LiB⁷⁺ at a bond length of 0.4, 3sσ state: a lower bound for an excited state, by cutting at its nodes

An electron moves around two fixed nuclei on the z axis: A, of charge 5, at z = −0.2, and B, of charge 3, at z = 0.2. The boron nucleus is A, not B. The electron's distances are a from A and b from B. In atomic units, without the constant Coulomb energy between A and B,
  H = −∇²/2 + V, with V = −5/a − 3/b.
Use the prolate spheroidal coordinates λ = 5(a + b)/2 and μ = 5(a − b)/2, and let p = λ² − μ², so that λ ≥ 1, −1 ≤ μ ≤ 1 and V = 10μ/p − 40λ/p. The eigenfunctions with angular momentum 0 about the axis can be taken to be a function of λ times a function of μ. E is the energy of the one with two nodes in λ and no nodes in μ, named here by its united-atom limit. Numerically, E ≈ −3.01020 (computed). The task is to prove E ≥ −3.016 without a basis set.

On functions of λ and μ, 0.08p(H + 3.016) acts as the sum of
  L = −(λ² − 1)∂²/∂λ² − 2λ∂/∂λ + 0.24128λ² − 3.2λ and
  M = −(1 − μ²)∂²/∂μ² + 2μ∂/∂μ + 0.8μ − 0.24128μ².
Let F be L's eigenvalue with two nodes, and G be M's with no nodes. If −3.016 is replaced by a higher energy, F + G falls, because p > 0, and it vanishes at E. So the claim is that F + G ≥ 0. Numerically F ≈ 0.2023 and G ≈ −0.1894, so the two lower bounds can afford to lose 0.0129 between them.

To bound an eigenvalue with n nodes, cut the range at any n points. Vanishing there is n conditions, so by the min–max principle the eigenvalue is at least the lowest of the pieces' own lowest eigenvalues, for functions that vanish at the cuts. Nothing is lost if the cuts are at the true nodes. By Barta's inequality, a piece's lowest eigenvalue is at least the infimum of w = Lφ/φ, or Mφ/φ, for any smooth φ that is positive inside it. Take φ to be exp(−S) times a factor that vanishes at the cuts, with separate coefficients in S on each piece. Each round works on one variable, and first tries moving its cuts, if any are free to move. If there are none, or that wins back too little of the loss, it adds a term instead. The terms to try are drawn at random from a short list, with some constants sized from the computed mean of λ on its outermost piece. They are judged by the total over the pieces, since moving the cuts can share out a gain. Optimized values are only computed. The losses come from the printed numbers, as does the final percentage, which is rounded up.

A hydrogen-like 3s orbital with this energy has its radial nodes at r ≈ 0.258 and 0.963. At that distance from the axis in the midplane, λ = √(1 + 25r²), so first cut at λ = 1.6 and 4.9. With only λ in S, some piece has no bound (computed), so include ln(λ) too.
On 1 ≤ λ ≤ 1.6, with φ = (1.6 − λ) exp(−αλ − β ln(λ)),
  w = −β(λ² − 1)/λ² + 2β + (2α − 3.2)λ + 0.24128λ² − 2β(λ² − 1)/(λ(1.6 − λ)) − 2α(λ² − 1)/(1.6 − λ) + 2λ/(1.6 − λ) − (β/λ + α)²(λ² − 1).
The best choice is α ≈ 1.052 and β ≈ −0.0862, for which inf w ≈ 2.31.
On 1.6 ≤ λ ≤ 4.9, with φ = (4.9 − λ)(λ − 1.6) exp(−αλ − β ln(λ)),
  w = −β(λ² − 1)/λ² + 2β + (2α − 3.2)λ + 0.24128λ² + 2β(6.5 − 2λ)(λ² − 1)/(λ(4.9 − λ)(λ − 1.6)) − (2 + 13λ − 6λ²)/((4.9 − λ)(λ − 1.6)) + 2α(6.5 − 2λ)(λ² − 1)/((4.9 − λ)(λ − 1.6)) − (β/λ + α)²(λ² − 1).
The best choice is α ≈ 0.325 and β ≈ 0.637, for which inf w ≈ −0.61.
On λ ≥ 4.9, with φ = (λ − 4.9) exp(−αλ − β ln(λ)),
  w = −β(λ² − 1)/λ² + 2β + (2α − 3.2)λ + 0.24128λ² + 2β(λ² − 1)/(λ(λ − 4.9)) + 2α(λ² − 1)/(λ − 4.9) − 2λ/(λ − 4.9) − (β/λ + α)²(λ² − 1).
The best choice is α ≈ 0.491 and β ≈ −1.29, for which inf w ≈ −2.22.

μ needs no cut.
On −1 ≤ μ ≤ 1, with φ = exp(−αμ),
  w = −α²(1 − μ²) + (0.8 − 2α)μ − 0.24128μ².
The best choice is α ≈ 0.400, for which inf w ≈ −0.241.

Round 1. The bounds lose 2.4 on F and 0.052 on G, so work on F. The lowest piece is λ ≥ 4.9. A piece's level rises as it shrinks, so adjust the cuts numerically, towards equal bounds. Rounded, the new cuts are at λ = 2.012 and 5.762, and inf w on the pieces is 0.110, 0.110 and 0.109.

Round 2. The bounds lose 0.093 on F and 0.052 on G, so work on F. An attempt to move the cuts gains little. The piece whose bound is furthest below its own computed level is λ ≥ 5.762, where the best S is about 0.4912λ − 1.5 ln(λ), for which w is 12.324, 0.808, 0.121, 1.215 and 4.097 at λ = 6, 7.3, 9.8, 16.2 and 28.8. Try another term in S:
  term | inf w on each piece
  1/(10 + λ) | 0.123, 0.126, 0.200
  ln(10 + λ) | 0.123, 0.125, 0.422
  ln(1 + λ) | 0.122, 0.129, 0.439
Keep ln(1 + λ), which has the highest total, so that S = αλ + β ln(λ) + γ ln(1 + λ).

Round 3. The bounds lose 0.080 on F and 0.052 on G, so work on F. The lowest piece is 1 ≤ λ ≤ 2.012. A piece's level rises as it shrinks, so adjust the cuts numerically, towards equal bounds. Rounded, the new cuts are at λ = 1.99 and 5.6884, and inf w on the pieces is 0.1978, 0.1974 and 0.1977.

Round 4. The bounds lose 0.0049 on F and 0.052 on G, so work on G. The best S is about 0.4μ, for which w is −0.226, −0.180, −0.160, −0.173 and −0.212 at μ = −0.9, −0.5, 0, 0.4 and 0.8. Try another term in S:
  term | inf w
  μ⁴ | −0.2096
  1/(2 + μ) | −0.2131
  ln(1 + μ²) | −0.2014
  ln(2 + μ) | −0.2069
Keep ln(1 + μ²), so that S = αμ + β ln(1 + μ²).

Round 5. The bounds lose 0.0049 on F and 0.012 on G, so work on G. The best S is about 0.4μ − 0.0199 ln(1 + μ²), for which w is −0.194, −0.188, −0.200, −0.174 and −0.177 at μ = −0.9, −0.5, 0, 0.4 and 0.8. Try another term in S:
  term | inf w
  μ² | −0.1930
  ln(2 + μ) | −0.1962
  μ⁴ | −0.1924
  1/(2 − μ) | −0.1953
Keep μ⁴, so that S = αμ + β ln(1 + μ²) + γμ⁴.

The bounds are now about 0.1974 and −0.1924, whose sum is safely positive. So it is enough to prove F ≥ 0.195 and G ≥ −0.195. On each piece, try subsets of the terms, and keep the fewest that leave room for rounding. Round their coefficients one at a time, optimizing the rest again. With these rounded coefficients, each piece's inequality is one for a polynomial on an interval, and is proved by Bernstein subdivision:
  1 ≤ λ ≤ 1.99: φ = (1.99 − λ) exp(−S) with S = 0.928λ + 0.14 ln(λ) − ln(1 + λ) gives w ≥ 0.195
  1.99 ≤ λ ≤ 5.6884: φ = (5.6884 − λ)(λ − 1.99) exp(−S) with S = 0.4917λ − 0.267 ln(1 + λ) gives w ≥ 0.195
  λ ≥ 5.6884: φ = (λ − 5.6884) exp(−S) with S = 0.4782λ − 5.9 ln(λ) + 5 ln(1 + λ) gives w ≥ 0.195
  −1 ≤ μ ≤ 1: φ = exp(−S) with S = 0.4μ − 0.015 ln(1 + μ²) − 0.003μ⁴ gives w ≥ −0.195
Hence F + G ≥ 0, and E ≥ −3.016, which is within 0.20% of the computed E.